Casimir bounds for spins 1 on an 11-site fragment of the honeycomb lattice

All 11 sites have spin s = 1. H = Σ J Sᵢ·Sⱼ over 11 bonds:
J = 1 on 1–2, 2–3, 2–4, 3–5, 4–6, 5–7, 6–7, 6–9, 7–10, 8–9, 9–11
Bound E₀, the lowest of its 177,147 energies, by splitting H into solvable pieces.

Bounds are rounded outwards (lower ones down, upper ones up). Gaps, the slack and its shares come from the printed numbers.

If H is a sum of pieces, E₀ is at least the sum of their lowest eigenvalues. S(A) sums the spins on the sites A, so S(A)² = Σ s(s+1) + 2Σ Sᵢ·Sⱼ. Two such spins of sizes a and b, coupled to c (written a ⊗ b → c), have S(A)·S(B) = [c(c+1) − a(a+1) − b(b+1)]/2. Images are under (8 11).

Minimizing each bond, E₀ ≥ −11×1×(1 + 1) = −22. That would need S₂·S(1,3,4) = −3×2 = −6, below its minimum −4.

A star is a site with some of its neighbours. A linear program shares the couplings among stars:
  S₉·S(6,8,11) ≥ −1×(3 + 1) = −4
  S₂·S(1,4) ≥ −1×(2 + 1) = −3
  S₃·S(2,5) ≥ −1×(2 + 1) = −3
  S₆·S(4,7) ≥ −1×(2 + 1) = −3
  S₇·S(5,10) ≥ −1×(2 + 1) = −3
So E₀ ≥ −4 − 3 − 3 − 3 − 3 = −16.

Any state's mean energy bounds E₀ from above. A collinear state with 2, 5, 6, 8, 10, 11 down satisfies every bond and gives −11×1 = −11. In a coupled state Sᵢ acts as gᵢS(A) (projection theorem), with g = 1 at first. Joining A to B adds the energy K times the product S(A)·S(B), where K = Σ J gᵢgⱼ over the bonds between them:
  Align S(1,3,4) to 3: g = 1/3.
  Align S(5,10) to 2: g = 1/2.
  Align S(6,8,11) to 3: g = 1/3.
  S(6,8,11) with S₉, 3 ⊗ 1 → 2: product (6 − 12 − 2)/2 = −4, K = 3×1×(1/3) = 1, energy −4; g scales by (12 − 4)/6 = 4/3 and −1/3.
  S(5,10) with S(6,8,9,11), 2 ⊗ 2 → 4: product (20 − 6 − 6)/2 = 4, K = 0, energy 0; g scales by 1/2 and 1/2.
  S(1,3,4) with S₂, 3 ⊗ 1 → 2: product (6 − 12 − 2)/2 = −4, K = 3×1×(1/3) = 1, energy −4; g scales by (12 − 4)/6 = 4/3 and −1/3.
  S(1,2,3,4) with S₇, 2 ⊗ 1 → 3: product (12 − 6 − 2)/2 = 2, K = 0, energy 0; g scales by (6 + 2)/12 = 2/3 and 1/3.
  S(1,2,3,4,7) with S(5,6,8,9,10,11), 3 ⊗ 4 → 1: product (2 − 12 − 20)/2 = −15, K = 1×(1/4)×(8/27) + 1×(2/9)×(8/27) + 2×1×(1/4)×(1/3) + 1×(2/9)×(1/3) = 185/486, energy −925/162.
So E₀ ≤ −2×4 − 925/162 = −2221/162, with S = 1.

method | certified E₀ | relative gap to −14.489
11 bonds | ≥ −22.000 | 52%
+ 19 stars | ≥ −16.000 | 10%
+ mixtures of S(A)², S(B)², S(A)·S(B) on pairs, ≤ 6 connected sites, stars or bicliques (0.2 s) | ≥ −16.000 | 10%
SDP, ⟨O†O⟩ ≥ 0 for O linear in the spins (46 moments, <0.1 s) | ≥ −22.001 | 52%
SDP, O quadratic (1172 moments, 0.8 s) | ≥ −14.600 | 0.77%
collinear | ≤ −11.000 | 24%
coupled | ≤ −13.709 | 5.4%
matrix-product state (71 multiplets kept, S = 1, 0.6 s) | ≤ −14.489 | 0

Uncertified ⟨Sᵢ·Sⱼ⟩, averaged over images, in the matrix-product state (coupled state in brackets): −1.463 (−1.333) on 1–2, −1.184 (−1.333) on 2–3, −1.214 (−1.333) on 2–4, −1.540 (−1.111) on 3–5, −1.421 (−0.988) on 4–6, −1.199 (−1.250) on 5–7, −1.117 (−1.111) on 6–7, −1.051 (−1.333) on 6–9, −1.488 (−1.250) on 7–10, −1.406 (−1.333) on 8–9. The last split's slack, −14.489 + 16 = 1.511, divides among its pieces by how far their means in that state (from unrounded correlations) exceed their minima:
piece | mean | minimum | share with images
S₆·S(4,7) | −2.54 | −3 | 30%
S₂·S(1,4) | −2.68 | −3 | 21%
S₇·S(5,10) | −2.69 | −3 | 21%
S₃·S(2,5) | −2.724 | −3 | 18%
S₉·S(6,8,11) | −3.86 | −4 | 9%
Rounding makes the shares total 99%.